An electron in a layer with an electric field and a Neumann wall: local-energy bounds

In effective atomic units, H = −½ d²/dz² − 0.25z acts in the 1D continuum region 0 < z < 3, with ψ = 0 at z = 0 and ∂ψ/∂z = 0 at z = 3. The electric force is 0.25, towards the right wall. Bound E, the lowest level, from both sides.

Bounds, including intermediate ones, are rounded outwards (lower ones down, upper ones up). Gaps and shortfalls come from the printed numbers.

Since −0.25z ≥ −0.75, and the lowest level without it is at least 0.137, E ≥ −0.6130.

Put z = 3x and write ψ = f(x). On 0 < x < 1,
  Hf = [−2f″ − 27x f]/36.
The boundary conditions are f(0) = 0 and f′(1) = 0. If f > 0 inside, E lies between the extremes of the local energy e = Hf/f (Barta). For e to stay finite, f needs f″(0) = 0.

For f = a₀ + a₁x + a₂x² + a₃x³ that means a₀ = 0, a₂ = 0 and a₁ + 2a₂ + 3a₃ = 0, so f = 3x − x³ = x(3 − x²). Then e = (4 − 27x + 9x³)/(36 − 12x²), which is least at x = 1 and greatest at x = 0, so −7/12 ≤ E ≤ 1/9.

Degree 4 allows:
  f = x(1 + x² − x³) = x + x³ − x⁴,
  f′ = 1 + 3x² − 4x³,
  f″ = 6x − 12x²,
  36·Hf = −12x − 3x² − 27x⁴ + 27x⁵,
  e = (−4 − x − 9x³ + 9x⁴)/(12 + 12x² − 12x³).
Expand both polynomials in x^j(1 − x)^(4 − j):
j | numerator | denominator | ratio
0 | −4 | 12 | −0.333
1 | −17 | 48 | −0.354
2 | −27 | 84 | −0.321
3 | −28 | 60 | −0.467
4 | −5 | 12 | −0.417
The denominators are positive, so f has no other zero and e is a weighted mean of the ratios. Rows 3 and 2 prove −0.467 ≤ E ≤ −0.321. Subdivision sharpens that to −0.429 ≤ E ≤ −0.333, with e least near x = 0.89.

Degree 9 does better:
  f = x(35 + 43x² − 40x³ + 17x⁴ − 28x⁵ + 8x⁶ + 4x⁷ − x⁸) = 35x + 43x³ − 40x⁴ + 17x⁵ − 28x⁶ + 8x⁷ + 4x⁸ − x⁹,
  f′ = 35 + 129x² − 160x³ + 85x⁴ − 168x⁵ + 56x⁶ + 32x⁷ − 9x⁸,
  f″ = 258x − 480x² + 340x³ − 840x⁴ + 336x⁵ + 224x⁶ − 72x⁷,
  36·Hf = −516x + 15x² − 680x³ + 519x⁴ + 408x⁵ − 907x⁶ + 900x⁷ − 216x⁸ − 108x⁹ + 27x¹⁰,
  e = (−516 + 15x − 680x² + 519x³ + 408x⁴ − 907x⁵ + 900x⁶ − 216x⁷ − 108x⁸ + 27x⁹)/(1260 + 1548x² − 1440x³ + 612x⁴ − 1008x⁵ + 288x⁶ + 144x⁷ − 36x⁸).
Expand both polynomials in x^j(1 − x)^(9 − j):
j | numerator | denominator | ratio
0 | −516 | 1260 | −0.40952
1 | −4629 | 11340 | −0.40820
2 | −19136 | 46908 | −0.40795
3 | −47165 | 115236 | −0.40929
4 | −74934 | 183240 | −0.40894
5 | −78848 | 193392 | −0.40771
6 | −54572 | 133596 | −0.40849
7 | −23529 | 57348 | −0.41028
8 | −5598 | 13680 | −0.40921
9 | −558 | 1368 | −0.40789
Rows 7 and 5, rounded outwards, prove −0.41029 ≤ E ≤ −0.40771. Subdivision sharpens that to −0.40953 ≤ E ≤ −0.40789, with e least at x = 0.

The next level is Δ ≈ 1.26 higher. Polynomials fitted to flatten e about a numerical solution's energy, checked exactly, give:
degree | lower | upper | gap/Δ | seconds
5 | −0.419 | −0.387 | 0.025 | 0.008
7 | −0.40902 | −0.40859 | 3.4e-4 | 0.01
9 | −0.408840 | −0.408767 | 5.8e-5 | 0.02
11 | −0.40880325 | −0.40880251 | 5.9e-7 | 0.02

At E ≈ −0.4088 the eigenfunction's series begins x + 1.23x³ − 1.13x⁴ + 0.451x⁵, and f/35 begins x + 1.23x³ − 1.14x⁴ + 0.486x⁵. The printed f of degree 9 has ⟨z⟩ ≈ 2.250, against 2.250 for the eigenfunction (both uncertified). Its bounds are 0.0013 Δ apart, while its mean energy is only 9.0e-9 Δ above E (from unrounded values). The comparison bound falls short of the best upper bound by 0.16 Δ (potential's minimum).

The lowest level of H + gz is concave in g, with slope ⟨z⟩. Local-energy bounds put it above −0.386323 at g = 0.01, above −0.431330 at g = −0.01 and below −0.408802 at g = 0. The two chords give 2.2479 ≤ ⟨z⟩ ≤ 2.2528.